Rydberg blockade on an 11-site fragment of the face-centred cubic lattice, at detuning Δ = 1

Among 11 atoms, the blockaded pairs are 1–3, 1–4, 2–3, 2–6, 3–4, 3–5, 3–6, 3–7, 4–6, 4–7, 4–8, 4–9, 5–7, 6–7, 6–8, 6–10, 7–9, 7–10, 8–9, 8–10, 8–11, 9–10, 9–11, 10–11. No such pair may be doubly excited. In units of half the Rabi frequency, H = −Σ σˣᵢ − Δk on the allowed configurations, where k counts excited atoms and Δ = 1. Bound the lowest energy E₀.

Bounds, including those on Hψ/ψ, ⟨k⟩ and the cliques' levels, are rounded outwards (lower ones down, upper ones up). Widths come from the printed bounds.

Keeping the blockade only inside the cliques {1,4}, {2,6}, {3,5,7}, {8,9,10,11} enlarges the space, which can only lower the energy. Each clique is then a superatom whose drive grows as √size, with lowest level −(1 + √(1 + 4×4))/2 > −2.562, −(1 + √(1 + 4×3))/2 > −2.303 and −(1 + √(1 + 4×2))/2 = −2, so E₀ ≥ −2.562 − 2.303 − 2×2 = −8.865.

Off-diagonal elements are ≤ 0, so E₀ ≥ min Hψ/ψ for any ψ > 0 (Barta). The N(k) configurations with k excitations leave at most F(k) atoms free to be excited. Take ψ = 0.85ᵏ. Then Hψ/ψ (last column) is lowest for an excited set that leaves the most free:
k | N | such a set | its free atoms | F | −k/0.85 − k − 0.85F ≥
0 | 1 | {} | {1…11} | 11 | −9.35
1 | 11 | {1} | {2,5…11} | 8 | −8.98
2 | 31 | {1,2} | {5,7…11} | 6 | −9.46
3 | 28 | {1,2,5} | {8,9,10,11} | 4 | −9.93
4 | 10 | {1,2,5,8} | {} | 0 | −8.71
So this ψ gives E₀ ≥ −9.93. From above, ψ = 1.1ᵏ weights the rows by N×1.21ᵏ ≈ 1, 13.3, 45.4, 49.6, 21.4. The unrounded weights give ⟨k⟩ ≥ 2.590, so E₀ ≤ −(1 + 2/1.1)⟨k⟩ ≤ −7.29.

Now let ψ be any function of k. Barta gives E₀ ≥ −9.42 if every ratio r(k) = ψ(k+1)/ψ(k) has F(k)r(k) ≤ 9.42 − k − k/r(k−1). Rounding each down:
  r(0) = 9.42/11 → 0.856
  r(1) = (9.42 − 1 − 1/0.856)/8 → 0.906
  r(2) = (9.42 − 2 − 2/0.906)/6 → 0.868
  r(3) = (9.42 − 3 − 3/0.868)/4 → 0.74
and finally 9.42 − 4 − 4/0.74 ≈ 0.015 ≥ 0. This is a tridiagonal eigenproblem with squared off-diagonals (k+1)F(k) = 11, 16, 18, 16. Rayleigh's upper bound replaces F(k) by its mean (k+1)N(k+1)/N(k), giving 11, 2²×31/11 ≈ 11.3, 3²×28/31 ≈ 8.13, 4²×10/28 ≈ 5.71.

Or each excited atom brings its own factor:
atoms | neighbours | factor | true occupation ≈
1, 2, 5 | 1: {3,4} | 1.11 | 0.59
11 | 11: {8,9,10} | 0.67 | 0.25
8, 9, 10 | 8: {4,6,9,10,11} | 0.67 | 0.12
3 | 3: {1,2,4,5,6,7} | 0.2 | 0.002
4, 6, 7 | 4: {1,3,6,7,8,9} | 0.79 | 0.08
Of the 81 configurations, none is worse than the first of these three:
  {3} excited, {8,9,10,11} free: −1 − 1/0.2 − 4×0.67 ≥ −8.680
  none excited, all free: −3×1.11 − 0.2 − 3×0.79 − 4×0.67 ≥ −8.580
  {2,4,5,11} excited, none free: −4 − 2/1.11 − 1/0.79 − 1/0.67 ≥ −8.561
So E₀ ≥ −8.680, against −9.93 with one factor.

Barta's and Rayleigh's bounds, each optimized separately, with parameters counted after symmetry and widths relative to the 3.8475 that driving provably gains below −4:
  ψ(k), from the two tridiagonal eigenvalues (4 parameters): [−9.4136, −7.3641], 53%
  a factor per excited atom (5 parameters): [−8.5687, −7.8178], 20%
  × a function of k (8 parameters): [−8.2317, −7.8207], 11%
  × a factor per free atom (11 parameters): [−7.9701, −7.8463], 3.2%
  × second-neighbour pair factors (16 parameters): [−7.8808, −7.8471], 0.88%
  eigenvector (all 81 configurations): [−7.8476, −7.8475]

Eigenvectors also give E₀ ≥ −7.2156 at Δ = 0.75 and −8.524 at 1.25. By concavity in Δ, the ground state's ⟨k⟩ lies between 4(7.8475 − 7.2156) = 2.5276 and 4(8.524 − 7.8475) = 2.706.